Lowest level of a polyomino of 13 squares with hard, attractive and free walls

· A · · · B ·
C D E F G H ·
I · J · K L M

In the union of these 13 unit squares, a particle has the energy ∫|∇ψ|² + ∮αψ², so that ∂ψ/∂n + αψ = 0 on the boundary. Here α = 0 (free, or Neumann) along the right of A; α = −1 along the right of BH; and α = ∞ (hard, ψ = 0) on every other wall. Bound the lowest eigenvalue λ, in the continuum, and decide its sign. How does λ respond to a change of one wall?

Bounds are rounded outwards (lower ones down, upper ones up). Gaps come from the printed numbers.

Along a straight run of squares, the energy per unit probability is at least the lowest level of an interval with the same length and end coefficients.

direction | runs | length | α at the ends | level ≥
along x | A | 1 | 0, ∞ | 2.467
along x | B | 1 | −1, ∞ | 0
along x | CDEFGH | 6 | −1, ∞ | −1.000
along x | I, J | 1 | ∞, ∞ | 9.869
along x | KLM | 3 | ∞, ∞ | 1.096
along y | AD, CI, EJ, GK | 2 | ∞, ∞ | 2.467
along y | BHL | 3 | ∞, ∞ | 1.096
along y | F, M | 1 | ∞, ∞ | 9.869

No square's two runs are cheaper than H's, so slicing gives λ ≥ 0.096.

From above, try a piecewise bilinear ψ with these corner values:

 ·  0  0  ·  ·  0  0  ·
 0  0  0  0  0  0 19  ·
 0  0  0  0  0  5  0  0
 0  0  0  0  0  0  0  0

Summed over A to M, ∫|∇ψ|² = (0 + 1444 + 0 + 0 + 0 + 0 + 100 + 1164 + 0 + 0 + 100 + 100 + 0)/6 = 1454/3 and ∫ψ² = (0 + 1444 + 0 + 0 + 0 + 0 + 100 + 1734 + 0 + 0 + 100 + 100 + 0)/36 = 1739/18. The integral of ψ² is 722/3 where α = −1. So λ ≤ 4392/1739 ≤ 2.526.

Hersch's method gives each shared edge its own number p, and adds p∫ψ² over that edge to the energy on one side and −p∫ψ² on the other, which changes nothing in total. Each square then separates into intervals with these Robin coefficients at their ends (α at walls), and λ is at least the lowest square's level. The table gives each interval's two coefficients and its ground state, with rounded constants and coordinates measured within the square, and adds up the exact levels, each rounded down.

square | x ends: ground state | y ends: ground state | level ≥
A | (∞, 0): sin(πx/2) | (−1.4, ∞): sinh(1.14(1−y)) | 2.467 − 1.301 = 1.166
B | (∞, −1): x | (−0.7, ∞): sin(0.921(1−y)) | 0.847
C | (∞, −2.3): sinh(2.25x) | (3, ∞): sin(2.46(1−y)) | −5.060 + 6.030 = 0.970
D | (2.3, −1.9): sinh(1.89x + 1.2) | (∞, 1.4): sin(2.15y) | −3.579 + 4.615 = 1.036
E | (1.9, −2.2): cosh(2.20x + 1.3) | (3, ∞): sin(2.46(1−y)) | −4.858 + 6.030 = 1.172
F | (2.2, −3): cosh(3.00x + 0.93) | (∞, ∞): sin(πy) | −9.014 + 9.869 = 0.855
G | (3, −1.6): sinh(1.56x + 0.57) | (0.5, ∞): sin(1.84(1−y)) | −2.420 + 3.373 = 0.953
H | (1.6, −1): sinh(0.917x + 0.65) | (1.5, 0.7): cos(1.33y − 0.85) | −0.841 + 1.768 = 0.927
I | (∞, ∞): sin(πx) | (∞, −3): sinh(2.98y) | 9.869 − 8.909 = 0.960
J | (∞, ∞): sin(πx) | (∞, −3): sinh(2.98y) | 9.869 − 8.909 = 0.960
K | (∞, −1.1): sinh(0.553x) | (∞, −0.5): sin(1.17y) | −0.307 + 1.358 = 1.051
L | (1.1, 3): sin(1.65(1−x) + 0.50) | (∞, −1.5): sinh(1.29y) | 2.735 − 1.659 = 1.076
M | (−3, ∞): sinh(2.98(1−x)) | (∞, ∞): sin(πy) | −8.909 + 9.869 = 0.960

Hence λ ≥ 0.847, set by B. Subdividing tightens this. Each row below uses the optimal p on its grid for the lower bound, and Rayleigh–Ritz with piecewise biquadratic functions for the upper one. The best trial state's kinetic energy is 3.67. Graded parts grow as 1:3:5:… from both ends.

parts per side | numbers p | functions | lower | upper | gap/kinetic energy | time
1 | 13 | 31 | 0.927 | 1.669 | 20% | 5 ms
2 equal | 78 | 167 | 1.071 | 1.560 | 13% | 10 ms
4 graded | 364 | 751 | 1.240 | 1.461 | 6.0% | 30 ms
8 graded | 1560 | 3167 | 1.330 | 1.424 | 2.6% | 0.1 s
16 graded | 6448 | 12991 | 1.371 | 1.409 | 1.0% | 0.6 s

The attraction is too weak to pull λ below zero, which slicing is the first to prove.

With a single wall changed, the same two methods give these enclosures of λ, for seven of the 20 walls.

wall | α | lower | upper
right of BH | −1 → 0 | 2.871 | 2.926
right of A | 0 → ∞ | 1.358 | 1.414
left of CI | ∞ → 0 | 1.358 | 1.414
top of C | ∞ → 0 | 1.358 | 1.414
bottom of I | ∞ → 0 | 1.358 | 1.414
top of M | ∞ → 0 | 1.073 | 1.081
right of M | ∞ → 0 | 1.357 | 1.413